Density-matrix bounds for FSC⁻ as the C–S bond stretches, (6e, 6o)

The model geometry is Cs, with these bond lengths in Å: C–S 1.54; S–F 2.01. Angle: F–S–C 125°. From there C–S is set to r = 1.3, 1.54, 1.8, 2.2, 2.6 and 3.1 Å, the pieces moving rigidly. At each point H is the Coulomb Hamiltonian of 6 electrons in the 6 natural orbitals of a ¹A′ CASSCF/cc-pVDZ solution, with 13 inner orbitals (11 a′, 2 a″) kept full. This finite model is defined by its integrals in double precision, and its lower bounds say nothing about the continuum.

Orbitals at 1.54 Å (Cs labels; main atomic weights):
1 (a′): σ(C–S); S 3p 52%, C 2p 42%
2 (a″): π(C–S); S 3p 69%, C 2p 29%
3 (a′): in-plane π(C–S); C 2p 46%, S 3p 40%
4 (a′): in-plane π*(C–S); C 2p 51%, S 3p 39%
5 (a″): π*(C–S); C 2p 67%, S 3p 29%
6 (a′): σ*(C–S); S 3p 36%, C 2p 29%

E(r) is H's lowest singlet eigenvalue, in millihartree (mEh) from −534.729 hartree. The correlation energy will mean its depth below the restricted Hartree–Fock solution of H that is reached from Φ, the closed-shell determinant of these orbitals with most weight in that state. How do the lower bounds hold up along this path, and do MP2 or coupled cluster fall below them?

Energy bounds are rounded outwards (lower ones down, upper ones up), and MP2, CCSD and CCSD(T) energies towards E. The bounds' gaps, and the percentages that follow, come from the printed numbers.

⟨H⟩ is linear in the one- and two-electron density matrices (the moments), so its minimum under conditions that every state obeys is a lower bound, here certified in interval arithmetic. The minimizing moments are called the optimum. With annihilators a, occupations n = a†a and their total N, ⟨B†B⟩ ≥ 0 for any linear combination B of monomials aa (D), a†a† (Q) or a†a (G). For aaa (T1) or a†aa (T2), the three-electron terms cancel in ⟨B†B + BB†⟩ ≥ 0. The moments are spin-invariant, and obey the sum rules ⟨X(N − 6)⟩ = ⟨XS_z⟩ = 0 for X = 1 or a†a.

Full CI gives the trial state Ψ (¹A′), which is numerically exact, so the gaps below are the lower bounds' own slack.
r | natural occupations | weight of Φ | correlation energy | E ≤
1.3 Å | 1.98 1.96 1.96 0.04 0.04 0.02 | 0.95 | 76.4 | 8.577
1.54 Å | 1.97 1.94 1.93 0.07 0.06 0.03 | 0.93 | 94.8 | −96.428
1.8 Å | 1.95 1.92 1.88 0.12 0.08 0.05 | 0.88 | 116 | −61.702
2.2 Å | 1.90 1.85 1.73 0.26 0.15 0.10 | 0.77 | 121 | 30.53
2.6 Å | 1.85 1.67 1.48 0.51 0.34 0.15 | 0.56 | 94.9 | 94.31
3.1 Å | 1.96 1.15 1.12 0.88 0.85 0.04 | 0.27 | 86.6 | 128.224

Lower bounds, with each gap as a share of the correlation energy:
r | DQ | DQG | DQG+T1 | DQG+T1+T2
1.3 Å | −344 (461%) | 5.08 (4.6%) | 6.876 (2.2%) | 8.298 (0.37%)
1.54 Å | −576 (506%) | −100.73 (4.5%) | −99.24 (3.0%) | −97.014 (0.62%)
1.8 Å | −731 (577%) | −68.53 (5.9%) | −66.62 (4.2%) | −62.936 (1.1%)
2.2 Å | −953 (813%) | 16.38 (12%) | 20.84 (8.0%) | 27.12 (2.8%)
2.6 Å | −1141 (1302%) | 72.1 (23%) | 77.99 (17%) | 85.80 (9.0%)
3.1 Å | −1049 (1359%) | 118.90 (11%) | 122.95 (6.1%) | 127.672 (0.64%)
mean seconds | 0.07 | 0.1 | 0.2 | 1

Next is the DQG optimum, uncertified. An eigenvalue is the least value of a condition's mean square over B with coefficients of norm 1 (– if above −10⁻⁵). At 2.6 Å another singlet is so close that the optimum may resemble a mixture of states.
r | DQG gap | largest difference from Ψ's occupations | T1 eigenvalue | T2 eigenvalue | gap closed by T1
1.3 Å | 3.497 | 0.0041 | −0.0053 | −0.0069 | 51%
1.54 Å | 4.302 | 0.0090 | −0.0063 | −0.0084 | 35%
1.8 Å | 6.828 | 0.021 | −0.0077 | −0.012 | 28%
2.2 Å | 14.15 | 0.045 | −0.026 | −0.035 | 32%
2.6 Å | 22.21 | 0.063 | −0.050 | −0.068 | 27%
3.1 Å | 9.324 | 0.086 | −0.044 | −0.068 | 43%

At 1.54 Å, Ψ has the leading weights |222000⟩ 0.927, |220200⟩ 0.019, |211110⟩ 0.018 (digits are occupations of that point's natural orbitals, in order). The DQG optimum violates T2, for example on orbitals 1 [σ(C–S)], 2 [π(C–S)], 5 [π*(C–S)] and 6 [σ*(C–S)]. Take B₁ = a†₆↓a₆↑a₂↓ and B₂ = a†₅↑a₆↑a₁↑ (braces are anticommutators).
rounded mean of | Ψ | DQG
{B₁†, B₁} = n₂↓n₆↑(1−n₆↓) + (1−n₂↓)(1−n₆↑)n₆↓ = n₆↓ + n₂↓n₆↑ − n₂↓n₆↓ − n₆↑n₆↓ | 0.0075 | 0.0065
{B₂†, B₂} = n₁↑(1−n₅↑)n₆↑ + (1−n₁↑)n₅↑(1−n₆↑) | 0.0017 | 0.0003
{B₁†, B₂} = −[n₆↑ + (1−n₆↑)]a†₂↓a†₅↑a₆↓a₁↑ = −a†₂↓a†₅↑a₆↓a₁↑ | −0.0013 | −0.0043
In the last column the cross term's size exceeds the Cauchy–Schwarz limit √(0.0065×0.0003) = 0.0014. For B = B₁ + 2B₂, ⟨B†B + BB†⟩ = 0.0065 + 4×0.0003 − 4×0.0043 = −0.0095, against 0.0091 in Ψ. Alone, this 2×2 block gives E ≥ −100.62, closing 2.6% of the gap.

That optimum also violates T1, for example on orbitals 1 [σ(C–S)], 2 [π(C–S)], 5 [π*(C–S)] and 6 [σ*(C–S)]. Take B₁ = a₆↑a₂↑a₁↓ and B₂ = a₅↑a₂↓a₂↑.
rounded mean of | Ψ | DQG
{B₁†, B₁} = n₁↓n₂↑n₆↑ + (1−n₁↓)(1−n₂↑)(1−n₆↑) = 1 − n₁↓ − n₂↑ − n₆↑ + n₁↓n₂↑ + n₁↓n₆↑ + n₂↑n₆↑ | 0.0094 | 0.0080
{B₂†, B₂} = n₂↑n₂↓n₅↑ + (1−n₂↑)(1−n₂↓)(1−n₅↑) | 0.0018 | 0.0002
{B₁†, B₂} = −[n₂↑ + (1−n₂↑)]a†₁↓a†₆↑a₅↑a₂↓ = −a†₁↓a†₆↑a₅↑a₂↓ | 0.0017 | 0.0046
In the last column the cross term's size exceeds the Cauchy–Schwarz limit √(0.0080×0.0002) = 0.0013. For B = B₁ − 2B₂, ⟨B†B + BB†⟩ = 0.0080 + 4×0.0002 − 4×0.0046 = −0.0096, against 0.0098 in Ψ. Alone, this 2×2 block gives E ≥ −100.67, closing 1.4% of the gap.

At 2.6 Å, where the DQG gap is largest in mEh, Ψ has the leading weights |222000⟩ 0.564, |220200⟩ 0.128, |211110⟩ 0.094. The DQG optimum violates T1, for example on orbitals 3 [in-plane π(C–S)] and 4 [in-plane π*(C–S)]. For B = a₄↑a₃↓a₃↑, {B†, B} = n₃↑n₃↓n₄↑ + (1−n₃↑)(1−n₃↓)(1−n₄↑) = 1 − n₃↑ − n₃↓ − n₄↑ + n₃↑n₃↓ + n₃↑n₄↑ + n₃↓n₄↑ has the mean 0.008 in Ψ, but −0.013 in that optimum. Alone, this inequality gives E ≥ 72.3, closing 0.9% of the gap.

That optimum also violates T2, for example on orbitals 2 [π(C–S)], 3 [in-plane π(C–S)] and 5 [π*(C–S)]. For B = a†₃↓a₅↑a₂↑, {B†, B} = n₂↑(1−n₃↓)n₅↑ + (1−n₂↑)n₃↓(1−n₅↑) = n₃↓ − n₂↑n₃↓ + n₂↑n₅↑ − n₃↓n₅↑ has the mean 0.009 in Ψ, but −0.012 in that optimum. Alone, this inequality gains next to nothing.

At 3.1 Å, Ψ has the leading weights |222000⟩ 0.265, |211110⟩ 0.226, |220200⟩ 0.181. The DQG optimum violates T1, for example on orbitals 2 [in-plane π(C–S)], 3 [π(C–S)] and 4 [π*(C–S)]. Take B₁ = a₃↑a₂↓a₂↑ and B₂ = a₄↓a₄↑a₃↑.
rounded mean of | Ψ | DQG
{B₁†, B₁} = n₂↑n₂↓n₃↑ + (1−n₂↑)(1−n₂↓)(1−n₃↑) = 1 − n₂↑ − n₂↓ − n₃↑ + n₂↑n₂↓ + n₂↑n₃↑ + n₂↓n₃↑ | 0.404 | 0.503
{B₂†, B₂} = n₃↑n₄↑n₄↓ + (1−n₃↑)(1−n₄↑)(1−n₄↓) | 0.000 | −0.003
{B₁†, B₂} = [n₃↑ + (1−n₃↑)]a†₂↑a†₂↓a₄↓a₄↑ = a†₂↑a†₂↓a₄↓a₄↑ | −0.008 | −0.066
The last column's −0.003 for B₂ is already impossible, and the cross term makes it worse. For B = B₁ + 5B₂, ⟨B†B + BB†⟩ = 0.503 − 25×0.003 − 10×0.066 = −0.232, against 0.324 in Ψ. Alone, this 2×2 block gives E ≥ 118.92, closing 0.2% of the gap.

MP2, CCSD (iterated from the CISD amplitudes) and CCSD(T) are floating-point values for the same H, on the restricted Hartree–Fock solution that Φ relaxes to. A value below a lower bound is marked with the first rung that shows it. A – means that the method was not run, the reference being too poor, or did not converge. Unmarked values lie above E.
r | HOMO–LUMO gap (hartree) | MP2 | CCSD | CCSD(T)
1.3 Å | 0.71 | 15.1 | 9.30 | 9.09
1.54 Å | 0.57 | −89.9 | −94.4 | −95.40
1.8 Å | 0.46 | −47.4 | −57.3 | −59.97
2.2 Å | 0.39 | 101.9 | 37.4 | 25.6 < DQG+T1+T2
2.6 Å | 0.40 | 175.1 | 99.1 | 84.6 < DQG+T1+T2
3.1 Å | 0.37 | 206.6 | – | –
CCSD(T) is below this H's exact energy at 2.2 Å and 2.6 Å, at 2.2 Å by at least 27.12 − 25.6 = 1.52 mEh (1.3% of the correlation energy).

One point's lower bound and another's upper bound enclose E(3.1 Å) − E(1.54 Å), which the trial energies put at 224.652.
conditions | at least | at most | width over that
DQG | 118.90 − (−96.428) = 215.328 | 128.224 − (−100.73) = 228.954 | 6.1%
DQG+T1 | 122.95 − (−96.428) = 219.378 | 128.224 − (−99.24) = 227.464 | 3.6%
DQG+T1+T2 | 127.672 − (−96.428) = 224.1 | 128.224 − (−97.014) = 225.238 | 0.51%
DQG proves that 1.54 Å is the lowest of these points in this orbital space, whereas DQ cannot rule out 1.3 Å, 1.8 Å, 2.2 Å, 2.6 Å or 3.1 Å.